A lower bound worked in full for acrylonitrile (H₂CCHCN) with C2–C3 at 2.4 Å, (4e, 4o)

The model geometry is planar Cs, with these bond lengths in Å: C1–C2 1.33; C2–C3 1.41; C3–N 1.15; C1–H1 1.08; C1–H2 1.08; C2–H3 1.09. Angles: C2–C3–N 180°, C3–C2–C1 123°, H3–C2–C1 122°, H1–C1–C2 122°, H2–C1–C2 122°. Dihedral: C3–C2–C1–H1 0°. From there C2–C3 is set to 2.4 Å, the pieces moving rigidly. H is the Coulomb Hamiltonian of 4 electrons in the 4 natural orbitals of a ¹A′ CASSCF/cc-pVDZ solution, with 12 inner orbitals (11 a′, 1 a″) kept full.

Orbitals (Cs labels; main atomic weights):
1 (a″): π(C3–N); N 2p 53%, C3 2p 47%
2 (a′): σ(C2–C3); C3 2p 33%, C2 2p 30%, C3 2s 28%
3 (a′): σ*(C2–C3); C2 2p 45%, C3 2s 18%, C3 2p 17%
4 (a″): π*(C3–N); C3 2p 53%, N 2p 47%

With E_pq = Σ_σ a†_pσ a_qσ, and leaving out the constant energy of the nuclei and inner orbitals, H = Σ h_pq E_pq + ½ Σ (pq|rs)(E_pq E_rs − δ_qr E_ps). The integrals below, rounded to whole millihartrees (mEh), define this finite model, whose lower bounds say nothing about the continuum. Those not related to them by permutation symmetry are zero.
h₁₁ = −1651, h₂₂ = −1649, h₃₃ = −1340, h₄₄ = −1301, h₁₄ = 114, h₂₃ = 305
(11|11) = 536, (22|22) = 494, (33|33) = 508, (44|44) = 570, (11|22) = 333, (11|33) = 308, (11|44) = 537, (22|33) = 481, (22|44) = 373, (33|44) = 346
(12|12) = 15, (13|13) = 12, (14|14) = 158, (23|23) = 170, (24|24) = 31, (34|34) = 24
(11|14) = 38, (11|23) = −118, (12|13) = −13, (12|24) = −20, (12|34) = 17, (13|24) = 17, (13|34) = −15, (14|22) = −88, (14|23) = 41, (14|33) = −82, (14|44) = 21, (22|23) = −60, (23|33) = −7, (23|44) = −139, (24|34) = −26

Enclose its lowest singlet energy E by a trial state and a certificate short enough to check.

Energy bounds are rounded outwards (lower ones down, upper ones up), and floors on eigenvalues and the certificate's constant are rounded down. Gaps come from the printed energies.

The determinant Φ with occupations |2200⟩ has E₀ = 2h₁₁ + 2h₂₂ + (11|11) + (22|22) + 4(11|22) − 2(12|12) = −4268. These orthogonal functions have its spin:
E₃₂²Φ/2, with coupling to Φ (23|23) = 170, lies −2h₂₂ + 2h₃₃ − (22|22) + (33|33) − 4(11|22) + 4(11|33) + 2(12|12) − 2(13|13) = 538 above it
E₄₁²Φ/2, with coupling to Φ (14|14) = 158, lies −2h₁₁ + 2h₄₄ − (11|11) + (44|44) − 4(11|22) + 4(22|44) + 2(12|12) − 2(24|24) = 862 above it
E₃₁²E₄₂²Φ/4, with coupling to Φ 0
On Φ and these, H − E₀ has the lower triangle [0; 170, 538; 158, 0, 862; 0, 158, 170, 1400]. The coefficients 1, −0.29, −0.18, 0.05 give E ≤ −4268 − 86.4474/1.119 ≤ −4345.25. Full CI, which is numerically exact, gives E ≤ −4350.532, so the correlation energy E₀ − E is 82.532 mEh.

On 4 electrons, H is a sum over pairs of K = (h + h′)/3 + v, where h and h′ act on the pair's two electrons and v is their repulsion. A singlet has on average 3 singlet and 3 triplet pairs. Each costs at least K's lowest eigenvalue for its spin (the D condition). The normalized pair 11 has 2×(−1651)/3 + 536 = −564.7, and 12 has (−1651 − 1649)/3 + 333 ± 15. Here are K's blocks, as rounded lower triangles, each with a floor on its eigenvalues that was proved by exact elimination.
Singlet 11, 14, 22, 23, 33, 44: [−564.7; 107.5, −289.0; 15.0, −28.3, −605.3; −18.4, 34.0, 58.9, −345.3; 12.0, −21.2, 170.0, 133.9, −385.3; 158.0, 83.4, 31.0, −36.8, 24.0, −297.3] ≥ −699.9
Singlet 12, 13, 24, 34: [−752.0; −29.3, −677.0; −70.0, 58.0, −579.3; 58.0, −59.0, −63.3, −510.3] ≥ −781.6
Triplet 12, 13, 24, 34: [−782.0; −3.3, −701.0; 30.0, −24.0, −641.3; −24.0, 29.0, −11.3, −558.3] ≥ −790.3
Triplet 14: −605.0
Triplet 23: at least −685.4
So E ≥ −3×781.6 − 3×790.3 = −4715.7, a gap of 442% of the correlation energy.

Holes give the Q condition. The full shell has the Fock elements F₁₁ = −1651 + 536 + 2×333 − 15 + 2×308 − 12 + 2×537 − 158 = 1056, F₂₂ = −1649 + 494 + 2×333 − 15 + 2×481 − 170 + 2×373 − 31 = 1003, F₃₃ = −1340 + 508 + 2×308 − 12 + 2×481 − 170 + 2×346 − 24 = 1232, F₄₄ = −1301 + 570 + 2×537 − 158 + 2×373 − 31 + 2×346 − 24 = 1568, F₁₄ = −132 and F₂₃ = −237, and the energy tr(h + F) = −1082. Its 4 holes have −F for h and the same repulsion, and form 3 singlet and 3 triplet pairs.
Singlet 11, 14, 22, 23, 33, 44: [−168.0; 116.0, −179.7; 15.0, −28.3, −174.7; −18.4, 34.0, 26.9, −94.0; 12.0, −21.2, 170.0, 101.8, −313.3; 158.0, 91.9, 31.0, −36.8, 24.0, −475.3] ≥ −553.2
Singlet 12, 13, 24, 34: [−338.3; −52.0, −442.7; −64.0, 58.0, −453.0; 58.0, −53.0, −86.0, −563.3] ≥ −614.1
Triplet 12, 13, 24, 34: [−368.3; −26.0, −466.7; 24.0, −24.0, −515.0; −24.0, 23.0, −34.0, −611.3] ≥ −624.4
Triplet 14: at least −495.7
Triplet 23: −434.0
So E ≥ −1082 − 3×614.1 − 3×624.4 = −4797.5, a gap of 542%.

Subtracting squares first does better. Let γ_pq = ⟨E_pq⟩ and Γ_pq,rs = Σ_στ ⟨a†_pσ a†_qτ a_sτ a_rσ⟩ = Γ_qp,sr = Γ_rs,pq in a real state, so that ⟨H⟩ = Σ h_pq γ_pq + ½ Σ (pr|qs) Γ_pq,rs. ‖B‖² is ⟨B†B⟩ summed over any spin components, P†_pq = a†_p↑a†_q↓ + a†_q↑a†_p↓ (one term if p = q), and σ_pq = a†_p σ a_q with Pauli's matrices.
s₁ = ‖P†₁₁ + 0.6P†₁₄ + 0.18P†₄₄‖² = 1.7524 − 1.36γ₁₁ − 0.3924γ₄₄ − 1.416γ₁₄ + 0.5Γ₁₁,₁₁ + 0.36Γ₁₄,₁₄ + 0.36Γ₁₄,₄₁ + 0.0162Γ₄₄,₄₄ + 1.2Γ₁₁,₁₄ + 0.18Γ₁₁,₄₄ + 0.216Γ₁₄,₄₄
s₂ = ‖P†₂₃ + 0.47P†₂₂ + 0.13P†₃₃‖² = 2.2378 − 1.2209γ₂₂ − 1.0169γ₃₃ − 1.2γ₂₃ + 0.11045Γ₂₂,₂₂ + Γ₂₃,₂₃ + Γ₂₃,₃₂ + 0.00845Γ₃₃,₃₃ + 0.94Γ₂₂,₂₃ + 0.0611Γ₂₂,₃₃ + 0.26Γ₂₃,₃₃
s₃ = ‖σ₂₃ + 0.32σ₁₄ − 0.31σ₃₂ − 0.12σ₄₁‖² = 0.0432γ₁₁ + 0.2883γ₂₂ + 3γ₃₃ + 0.3072γ₄₄ − 0.2336Γ₁₄,₁₄ − 0.1168Γ₁₄,₄₁ − 2.1922Γ₂₃,₂₃ − 1.0961Γ₂₃,₃₂ + 0.2304Γ₁₁,₄₄ + 0.8768Γ₁₂,₃₄ + 0.4384Γ₁₂,₄₃ − 1.4288Γ₁₃,₂₄ − 0.7144Γ₁₃,₄₂ + 1.86Γ₂₂,₃₃
s₄ = ‖P†₁₁ + 0.32P†₂₂ + 0.21P†₄₄ + 0.16P†₃₃‖² = 1.1721 − γ₁₁ − 0.1024γ₂₂ − 0.0256γ₃₃ − 0.0441γ₄₄ + 0.5Γ₁₁,₁₁ + 0.0512Γ₂₂,₂₂ + 0.0128Γ₃₃,₃₃ + 0.02205Γ₄₄,₄₄ + 0.32Γ₁₁,₂₂ + 0.16Γ₁₁,₃₃ + 0.21Γ₁₁,₄₄ + 0.0512Γ₂₂,₃₃ + 0.0672Γ₂₂,₄₄ + 0.0336Γ₃₃,₄₄
s₅ = ‖E₁₄ + 0.49E₂₃ + 0.22E₃₂ + 0.22E₄₁‖² = 0.0484γ₁₁ + 0.0484γ₂₂ + 0.2401γ₃₃ + γ₄₄ + 1.0484Γ₁₄,₄₁ + 0.2885Γ₂₃,₃₂ + 0.44Γ₁₁,₄₄ + 0.6556Γ₁₂,₄₃ + 1.0768Γ₁₃,₄₂ + 0.2156Γ₂₂,₃₃
s₆ = ‖P†₂₂ − 0.36P†₁₁ + 0.27P†₃₃‖² = 1.2025 − 0.1296γ₁₁ − γ₂₂ − 0.0729γ₃₃ + 0.0648Γ₁₁,₁₁ + 0.5Γ₂₂,₂₂ + 0.03645Γ₃₃,₃₃ − 0.36Γ₁₁,₂₂ − 0.0972Γ₁₁,₃₃ + 0.27Γ₂₂,₃₃
s₇ = ‖E₃₄ + 0.81E₂₁ − 0.72E₂₄‖² = 0.6561γ₁₁ + 1.5184γ₄₄ − 1.1664γ₁₄ + 0.6561Γ₁₂,₂₁ + 0.5184Γ₂₄,₄₂ + Γ₃₄,₄₃ − 1.1664Γ₁₂,₂₄ + 1.62Γ₁₃,₂₄ − 1.44Γ₂₄,₄₃
s₈ = ‖E₁₃ − 0.46E₁₂ − 0.32E₄₃‖² = 0.2116γ₂₂ + 1.1024γ₃₃ − 0.92γ₂₃ + 0.2116Γ₁₂,₂₁ + Γ₁₃,₃₁ + 0.1024Γ₃₄,₄₃ − 0.92Γ₁₂,₃₁ + 0.2944Γ₁₃,₂₄ − 0.64Γ₁₃,₃₄
s₉ = ‖P†₂₂ − 0.64P†₁₄ + 0.3P†₃₃‖² = 1.9092 − 0.4096γ₁₁ − γ₂₂ − 0.09γ₃₃ − 0.4096γ₄₄ + 0.4096Γ₁₄,₁₄ + 0.4096Γ₁₄,₄₁ + 0.5Γ₂₂,₂₂ + 0.045Γ₃₃,₃₃ − 1.28Γ₁₄,₂₂ − 0.384Γ₁₄,₃₃ + 0.3Γ₂₂,₃₃
s₁₀ = ‖E₂₄ + 0.49E₃₄ + 0.28E₂₁‖² = 0.0784γ₁₁ + 1.2401γ₄₄ + 0.56γ₁₄ + 0.0784Γ₁₂,₂₁ + Γ₂₄,₄₂ + 0.2401Γ₃₄,₄₃ + 0.56Γ₁₂,₂₄ + 0.2744Γ₁₃,₂₄ + 0.98Γ₂₄,₄₃

In ⟨H⟩ − 175.5s₁ − 58s₂ − 33s₃ − 79s₄ − 96s₅ − 43.4s₆ − 34.9s₇ − 27s₈ − 37s₉ − 11.8s₁₀, these coefficients change:
constant: −1.7524×175.5 − 2.2378×58 − 1.1721×79 − 1.2025×43.4 − 1.9092×37 ≥ −652.77
γ₁₁: −1651 + 1.36×175.5 − 0.0432×33 + 79 − 0.0484×96 + 0.1296×43.4 − 0.6561×34.9 + 0.4096×37 − 0.0784×11.8 ≈ −1342.44
γ₂₂: −1649 + 1.2209×58 − 0.2883×33 + 0.1024×79 − 0.0484×96 + 43.4 − 0.2116×27 + 37 ≈ −1509.57
γ₃₃: −1340 + 1.0169×58 − 3×33 + 0.0256×79 − 0.2401×96 + 0.0729×43.4 − 1.1024×27 + 0.09×37 ≈ −1424.32
γ₄₄: −1301 + 0.3924×175.5 − 0.3072×33 + 0.0441×79 − 96 − 1.5184×34.9 + 0.4096×37 − 1.2401×11.8 ≈ −1387.26
γ₁₄: 228 + 1.416×175.5 + 1.1664×34.9 − 0.56×11.8 ≈ 510.61
γ₂₃: 610 + 1.2×58 + 0.92×27 = 704.44
Γ₁₁,₁₁: 268 − 0.5×175.5 − 0.5×79 − 0.0648×43.4 ≈ 137.94
Γ₁₂,₂₁: 15 − 0.6561×34.9 − 0.2116×27 − 0.0784×11.8 ≈ −14.54
Γ₁₃,₃₁: 12 − 27 = −15
Γ₁₄,₁₄: 537 − 0.36×175.5 + 0.2336×33 − 0.4096×37 ≈ 466.37
Γ₁₄,₄₁: 158 − 0.36×175.5 + 0.1168×33 − 1.0484×96 − 0.4096×37 ≈ −17.13
Γ₂₂,₂₂: 247 − 0.11045×58 − 0.0512×79 − 0.5×43.4 − 0.5×37 ≈ 196.35
Γ₂₃,₂₃: 481 − 58 + 2.1922×33 ≈ 495.34
Γ₂₃,₃₂: 170 − 58 + 1.0961×33 − 0.2885×96 ≈ 120.48
Γ₂₄,₄₂: 31 − 0.5184×34.9 − 11.8 ≈ 1.11
Γ₃₃,₃₃: 254 − 0.00845×58 − 0.0128×79 − 0.03645×43.4 − 0.045×37 ≈ 249.25
Γ₃₄,₄₃: 24 − 34.9 − 0.1024×27 − 0.2401×11.8 ≈ −16.5
Γ₄₄,₄₄: 285 − 0.0162×175.5 − 0.02205×79 ≈ 280.41
Γ₁₁,₁₄: 76 − 1.2×175.5 = −134.6
Γ₁₁,₂₂: 15 − 0.32×79 + 0.36×43.4 ≈ 5.34
Γ₁₁,₃₃: 12 − 0.16×79 + 0.0972×43.4 ≈ 3.58
Γ₁₁,₄₄: 158 − 0.18×175.5 − 0.2304×33 − 0.21×79 − 0.44×96 ≈ 59.98
Γ₁₂,₂₄: −40 + 1.1664×34.9 − 0.56×11.8 ≈ −5.9
Γ₁₂,₃₁: −26 + 0.92×27 = −1.16
Γ₁₂,₃₄: 34 − 0.8768×33 ≈ 5.07
Γ₁₂,₄₃: 82 − 0.4384×33 − 0.6556×96 ≈ 4.6
Γ₁₃,₂₄: 34 + 1.4288×33 − 1.62×34.9 − 0.2944×27 − 0.2744×11.8 ≈ 13.43
Γ₁₃,₃₄: −30 + 0.64×27 = −12.72
Γ₁₃,₄₂: 82 + 0.7144×33 − 1.0768×96 ≈ 2.2
Γ₁₄,₂₂: −40 + 1.28×37 = 7.36
Γ₁₄,₃₃: −30 + 0.384×37 ≈ −15.79
Γ₁₄,₄₄: 42 − 0.216×175.5 ≈ 4.09
Γ₂₂,₂₃: −120 − 0.94×58 = −174.52
Γ₂₂,₃₃: 170 − 0.0611×58 − 1.86×33 − 0.0512×79 − 0.2156×96 − 0.27×43.4 − 0.3×37 ≈ 57.52
Γ₂₂,₄₄: 31 − 0.0672×79 ≈ 25.69
Γ₂₃,₃₃: −14 − 0.26×58 = −29.08
Γ₂₄,₄₃: −52 + 1.44×34.9 − 0.98×11.8 ≈ −13.31
Γ₃₃,₄₄: 24 − 0.0336×79 ≈ 21.35
Sharing each, unrounded, among its equal moments gives new integrals, and a new K.
Singlet 11, 14, 22, 23, 33, 44: [−619.08; 25.17, −460.65; 5.34, 5.20, −613.68; −18.38, 34.00, 42.63, −362.15; 3.58, −11.17, 57.52, 145.48, −451.04; 59.98, 123.24, 25.69, −36.77, 21.35, −364.01] ≥ −633.20
Singlet 12, 13, 24, 34: [−632.21; −1.17, −629.25; −5.85, 7.81, −591.50; 4.83, −3.26, −28.25, −607.69] ≥ −633.22
Triplet 12, 13, 24, 34: [−603.13; −0.01, −599.25; −0.05, 5.61, −593.72; 0.24, −9.46, −14.94, −574.69] ≥ −603.15
Triplet 14: at least −426.40
Triplet 23: at least −603.10
So E ≥ −652.77 − 3×633.22 − 3×603.15 = −4361.88, a gap of 14%, and with the short trial state −4361.88 ≤ E ≤ −4345.25.

What each square buys, with the weights optimized afresh each time:
square | E ≥ with those up to it | E ≥ with all but it
s₁ | −4524.5 | −4459.6
s₂ | −4483.3 | −4409.4
s₃ | −4460.1 | −4404.4
s₄ | −4449.5 | −4413.3
s₅ | −4429.9 | −4418.6
s₆ | −4398.4 | −4390.0
s₇ | −4381.9 | −4394.9
s₈ | −4371.9 | −4381.9
s₉ | −4363.4 | −4371.9
s₁₀ | −4361.4 | −4363.4

A semidefinite program over all squares of aa, a†a† and a†a (DQG) certifies −4354.29 (a gap of 4.6%, in 0.02 s). Adding T1 and T2′, the sums of two squares of cubic operators whose three-electron terms cancel, gives −4350.562 (a gap of 0.036%, in 0.04 s).